A lower bound from overlapping impurity models for a C₁₄H₁₄ cation with one hexagon in the Hubbard model

The neutral parent is C₁₄H₁₄, with the SMILES [CH2]C(=C)C(=C)C(=C)c1ccccc1[CH2]. Its 14 carbons, numbered in that order, have one π orbital each, and the 14 bonds are 1–2–3, 4–5, 6–7, 8–9–…–14, 2–4, 4–6, 6–8 and 8–13. The Hamiltonian is H = −t Σ hᵢⱼ + U Σ nᵢ↑nᵢ↓, where hᵢⱼ = Σσ (c†ᵢσ cⱼσ + h.c.) hops along a bond. Here t = 1 and U = 2, so energies are in units of t.

We bound E₀, the lowest energy of this finite lattice model with 13 π electrons, by writing H as small impurity models plus free electrons.

Bounds are rounded outwards (lower ones down, upper ones up). Gaps and their percentages come from the printed numbers.

The Hückel levels are ±2.333, ±1.976, ±1.414, ±1.245, ±0.893, ±0.552 and 0 (twice), so 13 free electrons leave an open shell, with one in the two orbitals at 0. The best determinant found gives −11.117 and a matrix-product state of bond dimension 320 gives E₀ ≤ −11.993. The difference, 0.876, serves as the correlation energy.

Let P be the spin-summed density matrix of free electrons at a temperature τ. For τ = 0.5, the best of seven tried for single atoms, the chemical potential is −0.18 and the occupations, each rounded from its full value, are 1.97, 1.95, 1.84, 1.79, 1.62, 1.36, 0.83 (×2), 0.38, 0.21, 0.11, 0.08, 0.03 and 0.01. In P, atom i is tied to just one other orbital, its bath fᵢ ∝ Σ Pᵢⱼcⱼ over j ≠ i. Since 2n↑n↓ = (n − 1)² + (n − 1), we take from H, for each atom, the two-orbital piece (nᵢ − 1)² − vΣσ(c†ᵢσfᵢσ + h.c.) + a(nᵢ − 1) + b(Σσ f†ᵢσfᵢσ − 1), with fᵢ normalized. What remains has no interaction, and the lowest energies of all the parts add up to a lower bound, although the fᵢ overlap. A piece's lowest energy is taken over all electron numbers. Below, fᵢ is row i of 100P, rounded and without its smallest entries, for the first of the equivalent atoms; v, a and b are tuned; and the slack is the piece's mean in the symmetry-averaged trial state less its bound.

atoms | fᵢ ∝ | v | a | b | energy ≥ | slack
1, 3 | 57c₂ − 10c₅ + 6c₃ − 6c₆ + 3c₄ | 0.22 | 0.54 | 0.12 | −0.1941 | 0.147
2 | 57c₁ + 57c₃ + 41c₄ − 6c₇ − 4c₈ + 3c₅ | 0.89 | 0.32 | 0.13 | −1.3545 | 0.080
4 | 60c₅ + 43c₆ + 41c₂ − 6c₉ − 4c₁₃ + 3c₁ + 3c₃ + 3c₇ | 0.57 | 0.23 | 0.11 | −0.7474 | 0.076
5 | 60c₄ − 10c₁ − 10c₃ − 10c₇ − 7c₈ + 3c₂ + 3c₆ | 0.35 | 0.48 | 0.23 | −0.3700 | 0.057
6 | 60c₇ + 44c₈ + 43c₄ − 7c₁₄ − 6c₁ − 6c₃ − 6c₁₀ − 4c₁₂ + 3c₅ | 0.6 | 0.48 | 0.32 | −0.8044 | 0.067
7 | 60c₆ − 10c₅ − 9c₉ − 7c₁₃ − 6c₂ + 3c₄ + 3c₈ + 3c₁₁ | 0.26 | 0.45 | 0.14 | −0.2340 | 0.078
8 | 53c₉ + 45c₁₃ + 44c₆ − 15c₁₁ − 7c₅ − 4c₂ + 4c₁₄ + 3c₇ | 0.47 | 0.5 | 0.29 | −0.5723 | 0.080
9 | 58c₁₀ + 53c₈ − 16c₁₂ − 9c₇ − 6c₄ − 6c₁₄ + 3c₁₁ | 0.55 | 0.41 | 0.2 | −0.7159 | 0.052
10 | 58c₉ + 56c₁₁ − 14c₁₃ − 6c₆ + 3c₁₂ − 3c₁₄ | 0.45 | 0.51 | 0.33 | −0.5351 | 0.059
11 | 58c₁₂ + 56c₁₀ − 15c₈ − 8c₁₄ + 3c₇ + 3c₉ | 0.56 | 0.4 | 0.24 | −0.7310 | 0.049
12 | 58c₁₁ + 50c₁₃ − 16c₉ − 4c₆ + 4c₁₄ + 3c₁₀ | 0.39 | 0.38 | 0.19 | −0.4324 | 0.082
13 | 58c₁₄ + 50c₁₂ + 45c₈ − 14c₁₀ − 7c₇ − 4c₄ | 0.81 | 0.38 | 0.27 | −1.1974 | 0.056
14 | 58c₁₃ − 8c₁₁ − 7c₆ − 6c₉ + 4c₈ + 4c₁₂ − 3c₁₀ | 0.27 | 0.53 | 0.15 | −0.2557 | 0.091

The 14 pieces add up to at least −8.3383. H's one-body matrix less theirs has eigenvalues e = −1.820, −1.317, −0.962, −0.851, −0.679, −0.586, −0.584, −0.583, −0.581, −0.545, −0.529, −0.363, 0.036 and 0.374, and the remainder is Σ e(n − 1) over those orbitals, plus (U/2)(13 − 14) = −1. With 13 electrons Σ e(n − 1) is at least −4.024, so E₀ ≥ −1 − 4.024 − 8.3383 = −13.3623. The 14 pieces' slacks add up to 1.121, which is 82% of the 1.3693 between this and the upper bound.

With P unrounded, τ sets how far the baths reach. A piece can also be a bond with its baths (orthogonalized to it and each other), any one-body terms and tuned shares of U. Each bound is found and verified in about 0.3 s for atoms and 1.2 s for bonds, and gaps are shares of the correlation energy.

τ | neighbours' share of Σ Pᵢⱼ², i ≠ j | E₀ ≥ from 14 atoms | gap | E₀ ≥ from 14 bonds | gap
0.1 | 87% | −13.411 | 162% | −12.496 | 57%
0.2 | 90% | −13.391 | 160% | −12.508 | 59%
0.3 | 92% | −13.354 | 155% | −12.498 | 58%
0.5 | 96% | −13.328 | 152% | −12.459 | 53%
0.7 | 98% | −13.402 | 161% | −12.453 | 53%
1 | 99% | −13.546 | 177% | −12.491 | 57%
2 | 99.9% | −13.759 | 202% | −12.593 | 68%

Without baths, the bounds and gaps are −16.827 (552%) for atoms, −15.123 (357%) for bonds, −13.813 (208%) for triples and −12.668 (77%) for connected sets of four. At best, −12.453 ≤ E₀ ≤ −11.993. At other U, the best of those temperatures give:

U | best determinant | E₀ ≤ | τ | E₀ ≥ from atoms | gap | τ | E₀ ≥ from bonds | gap
0.5 | −15.357 | −15.418 | 0.1 | −15.678 | 426% | 0.1 | −15.495 | 126%
1 | −13.903 | −14.146 | 0.1 | −14.733 | 242% | 0.1 | −14.338 | 79%
4 | −7.312 | −9.015 | 1 | −11.328 | 136% | 1 | −9.905 | 52%
8 | −4.481 | −6.171 | 2 | −9.284 | 184% | 2 | −7.600 | 85%